Do the charges −1, −1.1 and 1.2 bind at masses 1, 1/4 and 1/4?

In the 3D continuum (ħ = 1), three particles with masses 1, 1/4 and 1/4 and charges −1, −1.1 and 1.2 have
H = p₁²/2 + 2p₂² + 2p₃² + 1.1/r₁₂ − 1.2/r₁₃ − 1.32/r₂₃.
E is the bottom of the spectrum at zero total momentum, with no exchange symmetry imposed.

Final and intermediate bounds are rounded outwards (lower ones down, upper ones up), with their coefficients rounded in the safe direction. Percentages come from the printed numbers.

1. The threshold. The atom 13 has reduced mass 0.2 and energy −0.144 and the atom 23 has reduced mass 1/8 and energy −0.1089, so binding means E < −0.144. Far away, particle 2 feels −0.22/r, which guarantees some binding but not how much.

2. One exponential. Any state's mean energy bounds E from above. Put r₁₂ = x + y, r₁₃ = x + z, r₂₃ = y + z, with volume r₁₂r₁₃r₂₃ dx dy dz. For the weight exp(−αx − βy − γz), let Π = αβγ. In units of 1/Π³, the overlap (the integral of 1) is 2(α + β + γ)(αβ + αγ + βγ) − 4Π, and the integral of 1/r₁₂ is 2α²β² + (α + β + γ)Π. By parts, ψ = e^(−F) has ⟨p²⟩ = ⟨∇²F⟩/2. Between two exponentials with exponents a, b and a′, b′ at a particle, its p² gives (a + b)(a′ + b′) − (ab′ + a′b)(1 − cos θ), with θ the angle there, and the integral of 1 − cos θ₁ is 4α²(β + γ). Take ψ = exp(−r₁₂/2 − 7r₁₃ − r₂₃).
ψ² has (α, β, γ) = (15, 3, 16), Π = 720 and overlap 2·34·333 − 4·720 = 19764. 1/r₁₂ gives 2·45² + 24480 = 28530, 1/r₁₃ gives 2·240² + 24480 = 139680 and 1/r₂₃ gives 2·48² + 24480 = 29088.
Then p₁² gives (1/2)·28530 + 7·139680 = 992025, p₂² gives (1/2)·28530 + 29088 = 43353 and p₃² gives 7·139680 + 29088 = 1006848. The kinetic energy is (1/2)·992025 + 2·43353 + 2·1006848 = 5192829/2 and the net attraction is −1.1·28530 + 1.2·139680 + 1.32·29088 = 174629.16.
Multiplying the exponents by λ gives ⟨H⟩ ≤ 131.371λ² − 8.83571λ. At λ ≈ 0.03363, E ≤ −8.83571²/(4·131.371) ≤ −0.14856. That is 3.2% below −0.144.

3. Two exponentials. Take ψ = φ + 2χ/3, with φ = exp(−r₁₂ − 9r₁₃ − r₂₃) and χ = exp(r₁₂ − 6r₁₃ − 8r₂₃).
φ² has (α, β, γ) = (20, 4, 20), Π = 1600 and overlap 2·44·560 − 4·1600 = 42880. 1/r₁₂ gives 2·80² + 70400 = 83200, 1/r₁₃ gives 2·400² + 70400 = 390400 and 1/r₂₃ gives 2·80² + 70400 = 83200.
Then p₁² gives 83200 + 9·390400 = 3596800, p₂² gives 83200 + 83200 = 166400 and p₃² gives 9·390400 + 83200 = 3596800. The kinetic energy is (1/2)·3596800 + 2·166400 + 2·3596800 = 9324800 and the net attraction is −1.1·83200 + 1.2·390400 + 1.32·83200 = 486784.
φχ has (α, β, γ) = (15, 9, 24), Π = 3240 and overlap 2·48·711 − 4·3240 = 55296. 1/r₁₂ gives 2·135² + 155520 = 191970, 1/r₁₃ gives 2·360² + 155520 = 414720 and 1/r₂₃ gives 2·216² + 155520 = 248832. The three 1 − cos θ give 29700, 12636 and 55296.
Then p₁² gives 50·55296 + 3·29700 = 2853900, p₂² gives 14·55296 − 7·12636 = 685692 and p₃² gives 140·55296 − 78·55296 = 3428352. The kinetic energy is (1/2)·2853900 + 2·685692 + 2·3428352 = 9655038 and the net attraction is −1.1·191970 + 1.2·414720 + 1.32·248832 = 614955.24.
χ² has (α, β, γ) = (10, 14, 28), Π = 3920 and overlap 2·52·812 − 4·3920 = 68768. 1/r₁₂ gives 2·140² + 203840 = 243040, 1/r₁₃ gives 2·280² + 203840 = 360640 and 1/r₂₃ gives 2·392² + 203840 = 511168.
Then p₁² gives −243040 + 6·360640 = 1920800, p₂² gives −243040 + 8·511168 = 3846304 and p₃² gives 6·360640 + 8·511168 = 6253184. The kinetic energy is (1/2)·1920800 + 2·3846304 + 2·6253184 = 21159376 and the net attraction is −1.1·243040 + 1.2·360640 + 1.32·511168 = 840165.76.
Relative to φ², the other two have the weights (4/3)·(40/81)³ ≈ 0.1605697 and (4/9)·(20/49)³ ≈ 0.03022172. The sums are about 53837.15 for the norm, 11514580 for the kinetic energy and 610918.4 for the attraction.
Multiplying the exponents by λ gives ⟨H⟩ ≤ 213.878λ² − 11.3475λ. At λ ≈ 0.02653, E ≤ −11.3475²/(4·213.878) ≤ −0.15051.

Result: E ≤ −0.15051. The system is bound by at least 0.15051 − 0.144 = 0.00651, or about 4.5% of the atom's binding energy. A large basis gives −0.15271 (uncertified), so the proof finds about 75% of the binding.
Step 3's state has ⟨1/r₁₂⟩ ≤ 0.0599, ⟨1/r₁₃⟩ ≈ 0.231 and ⟨1/r₂₃⟩ ≈ 0.0683. So it stays below −0.144 while the coefficient of 1/r₁₂ is under 1.1 + 0.00651/0.0599 ≥ 1.20.

Second case. Three particles with masses 1, 1/4 and 1/4 and charges −1, −1.2 and 1.2 have
H = p₁²/2 + 2p₂² + 2p₃² + 1.2/r₁₂ − 1.2/r₁₃ − 1.44/r₂₃.

1. The threshold. The atom 13 has reduced mass 0.2 and energy −0.144 and the atom 23 has reduced mass 1/8 and energy −0.1296, so binding means E < −0.144. Far away, particle 2 feels −0.24/r, which guarantees some binding but not how much.

2. One exponential. Take ψ = exp(−r₁₂/2 − 13r₁₃/2 − r₂₃).
ψ² has (α, β, γ) = (14, 3, 15), Π = 630 and overlap 2·32·297 − 4·630 = 16488. 1/r₁₂ gives 2·42² + 20160 = 23688, 1/r₁₃ gives 2·210² + 20160 = 108360 and 1/r₂₃ gives 2·45² + 20160 = 24210.
Then p₁² gives (1/2)·23688 + (13/2)·108360 = 716184, p₂² gives (1/2)·23688 + 24210 = 36054 and p₃² gives (13/2)·108360 + 24210 = 728550. The kinetic energy is (1/2)·716184 + 2·36054 + 2·728550 = 1887300 and the net attraction is −1.2·23688 + 1.2·108360 + 1.44·24210 = 136468.8.
Multiplying the exponents by λ gives ⟨H⟩ ≤ 114.466λ² − 8.27685λ. At λ ≈ 0.03615, E ≤ −8.27685²/(4·114.466) ≤ −0.14962. That is 3.9% below −0.144.

3. Two exponentials. Take ψ = φ + 0.8χ, with φ = exp(−r₁₂ − 9r₁₃ − r₂₃) and χ = exp(r₁₂ − 5r₁₃ − 8r₂₃).
φ² has (α, β, γ) = (20, 4, 20), Π = 1600 and overlap 2·44·560 − 4·1600 = 42880. 1/r₁₂ gives 2·80² + 70400 = 83200, 1/r₁₃ gives 2·400² + 70400 = 390400 and 1/r₂₃ gives 2·80² + 70400 = 83200.
Then p₁² gives 83200 + 9·390400 = 3596800, p₂² gives 83200 + 83200 = 166400 and p₃² gives 9·390400 + 83200 = 3596800. The kinetic energy is (1/2)·3596800 + 2·166400 + 2·3596800 = 9324800 and the net attraction is −1.2·83200 + 1.2·390400 + 1.44·83200 = 488448.
φχ has (α, β, γ) = (14, 9, 23), Π = 2898 and overlap 2·46·655 − 4·2898 = 48668. 1/r₁₂ gives 2·126² + 133308 = 165060, 1/r₁₃ gives 2·322² + 133308 = 340676 and 1/r₂₃ gives 2·207² + 133308 = 219006. The three 1 − cos θ give 25088, 11988 and 48668.
Then p₁² gives 40·48668 + 4·25088 = 2047072, p₂² gives 14·48668 − 7·11988 = 597436 and p₃² gives 130·48668 − 77·48668 = 2579404. The kinetic energy is (1/2)·2047072 + 2·597436 + 2·2579404 = 7377216 and the net attraction is −1.2·165060 + 1.2·340676 + 1.44·219006 = 526107.84.
χ² has (α, β, γ) = (8, 14, 26), Π = 2912 and overlap 2·48·684 − 4·2912 = 54016. 1/r₁₂ gives 2·112² + 139776 = 164864, 1/r₁₃ gives 2·208² + 139776 = 226304 and 1/r₂₃ gives 2·364² + 139776 = 404768.
Then p₁² gives −164864 + 5·226304 = 966656, p₂² gives −164864 + 8·404768 = 3073280 and p₃² gives 5·226304 + 8·404768 = 4369664. The kinetic energy is (1/2)·966656 + 2·3073280 + 2·4369664 = 15369216 and the net attraction is −1.2·164864 + 1.2·226304 + 1.44·404768 = 656593.92.
Relative to φ², the other two have the weights 1.6·(800/1449)³ ≈ 0.2692680 and 0.64·(50/91)³ ≈ 0.1061612. The sums are about 61719.14 for the norm, 12942860 for the kinetic energy and 699816.8 for the attraction.
Multiplying the exponents by λ gives ⟨H⟩ ≤ 209.706λ² − 11.3387λ. At λ ≈ 0.02703, E ≤ −11.3387²/(4·209.706) ≤ −0.15326.

Result: E ≤ −0.15326. The system is bound by at least 0.15326 − 0.144 = 0.00926, or about 6.4% of the atom's binding energy. A large basis gives −0.15651 (uncertified), so the proof finds about 74% of the binding.
Step 3's state has ⟨1/r₁₂⟩ ≤ 0.0636, ⟨1/r₁₃⟩ ≈ 0.222 and ⟨1/r₂₃⟩ ≈ 0.0811. So it stays below −0.144 while the coefficient of 1/r₁₂ is under 1.2 + 0.00926/0.0636 ≥ 1.34.